Is there a gap in a qutrit chain with the moves 00 ↔ 20 and 10 ↔ 11?

Each site of an infinite chain has the states |0⟩, |1⟩, |2⟩, and H = Σhᵢ, where hᵢ acts on 2 consecutive sites as 2P₁ + 2P₂ + (1/2)P₃, with orthogonal projectors on
P₁: |00⟩ + 2|20⟩
P₂: |10⟩ − |11⟩
P₃: |12⟩
Bound Δ, the infimum of the positive spectrum over all finite defects and domain walls between zero-energy states.

All bounds are rounded outwards (lower ones down, upper ones up). The percentage width comes from the printed bounds, as does the percentage after “at least”, which is rounded down.

Up to period 3, the repeating pattern on which no term acts is 2.

Upper bounds. H maps a finite defect in such patterns only to other shapes and positions of it, and any positive level among these is at least Δ. A search of hundreds of defects for low levels gave these examples:
- …222 10 222… and …222 11 222… form a closed class, which stays in place. On it 2H = [[2,−2], [−2,3]]. Here the lowest level is (5 − √17)/4 ≤ 0.2193.
- …222 100 222…, …222 110 222…, …222 120 222…, …222 111 222… and …222 101 222… form a closed class, which stays in place. On it 10H = [[14,−10,8,0,0], [−10,20,0,−10,0], [8,0,21,0,0], [0,−10,0,25,−10], [0,0,0,−10,15]]. Here the lowest level is at most 0.1964.
- …222 10000 222… belongs to a closed class of 34 shapes, which stays in place. Here the lowest level is at most 0.1621.
- …222 1000010 222… reaches 233 shapes. Keeping 3, 10, 40, 200, 233 of them, always adding the narrowest neighbour (widths up to 7, 7, 7, 7, 7), and minimizing ⟨H²⟩/⟨H⟩, which ignores zero modes, gives Δ ≤ 3.34, 2.17, 0.473, 0.242, 0.155.

On 3 sites, h₁+h₂ splits the strings on which it acts into connected classes:
000 020 200 220: [[4,4,4,0], [4,8,0,0], [4,0,10,4], [0,0,4,8]]/5, characteristic polynomial x(x − 2)(5x² − 20x + 16), eigenvalues 0, (10 − 2√5)/5, 2, (10 + 2√5)/5
001 201 (and 3 more with this spectrum): [[2,4], [4,8]]/5, eigenvalues 0, 2
012 (and 3 more with this spectrum): 1/2
100 101 110 111 120: [[14,0,−10,0,8], [0,10,0,−10,0], [−10,0,20,−10,0], [0,−10,−10,20,0], [8,0,0,0,21]]/10, characteristic polynomial 10x⁵ − 85x⁴ + 248x³ − 284x² + 100x − 2, eigenvalues 0.0213, 0.577, 1.77, 2.62, …
102 112: [[2,−2], [−2,3]]/2, characteristic polynomial 2x² − 5x + 1, eigenvalues (5 − √17)/4, (5 + √17)/4

Lower bounds. Let εₘ be the least nonzero level of m consecutive terms with open ends. Terms more than 1 apart commute, so their products are ≥ 0, and ‖h‖ ≤ 2. Squaring the block and adding its translates, as Knabe did, then gives Δ ≥ (mεₘ − 2)/(m − 1), which no length below makes positive. More flexibly, a semidefinite program makes Σᵢⱼhᵢhⱼ/(m − |i − j|) − γΣhᵢ/m + Y⊗1 − 1⊗Y ≥ 0 on the block, where Y acts on the excited states of m − 1 terms, within each class of strings that they connect. Over all translates Y cancels and only distant products are missing, so H² ≥ γH and Δ ≥ γ.
m | largest matrix | εₘ ≥ | in the class of | unknowns in Y | γ | seconds
2 | 5 | 0.0212 | 100 | 3 | fails (≈ −0.94) | 0.02
3 | 13 | 0.0212 | 0100 | 32 | fails (≈ −0.0034) | 0.04
4 | 34 | 0.0212 | 00100 | 213 | 0.0562 | 0.3
5 | 89 | 0.0212 | 000100 | 1349 | 0.0808 | 1
6 | 233 | 0.0212 | 0000100 | 8709 | 0.101 | 118

What mattered at m = 5. Each version of that inequality is limited by a worst block state (uncertified), whose products at distance 0, 1, … add up to about the best γ, in units of its energy. With Y = 0 it has ≈0, ≈0, ≈0, 69, 31% of its energy on successive terms (averaged over degenerate states), whereas Y forces equal shares.
version | % of its energy in the leading parts of h | products by distance | γ
Y = 0 | P₃: 57, P₁: 24, P₂: 19 | 1.152, −1.382, ≈0, ≈0, ≈0 | none
no products beyond distance 1 | P₃: 47, P₂: 36, P₁: 17 | 1.288, −1.426 | none
full | P₃: 78, P₁: 16, P₂: 6 | 0.8278, −0.8661, 0.0920, 0.0214, 0.0058 | 0.0808

So 0.101 ≤ Δ ≤ 0.155, a width of 35% of the upper bound. The level ε₆ ≤ 0.0213, with ≈0, ≈0, ≈0, ≈0, 77, 23% of its energy on successive terms (averaged over its degenerate states), lies at least 78% below Δ: the ends put it inside the bulk gap.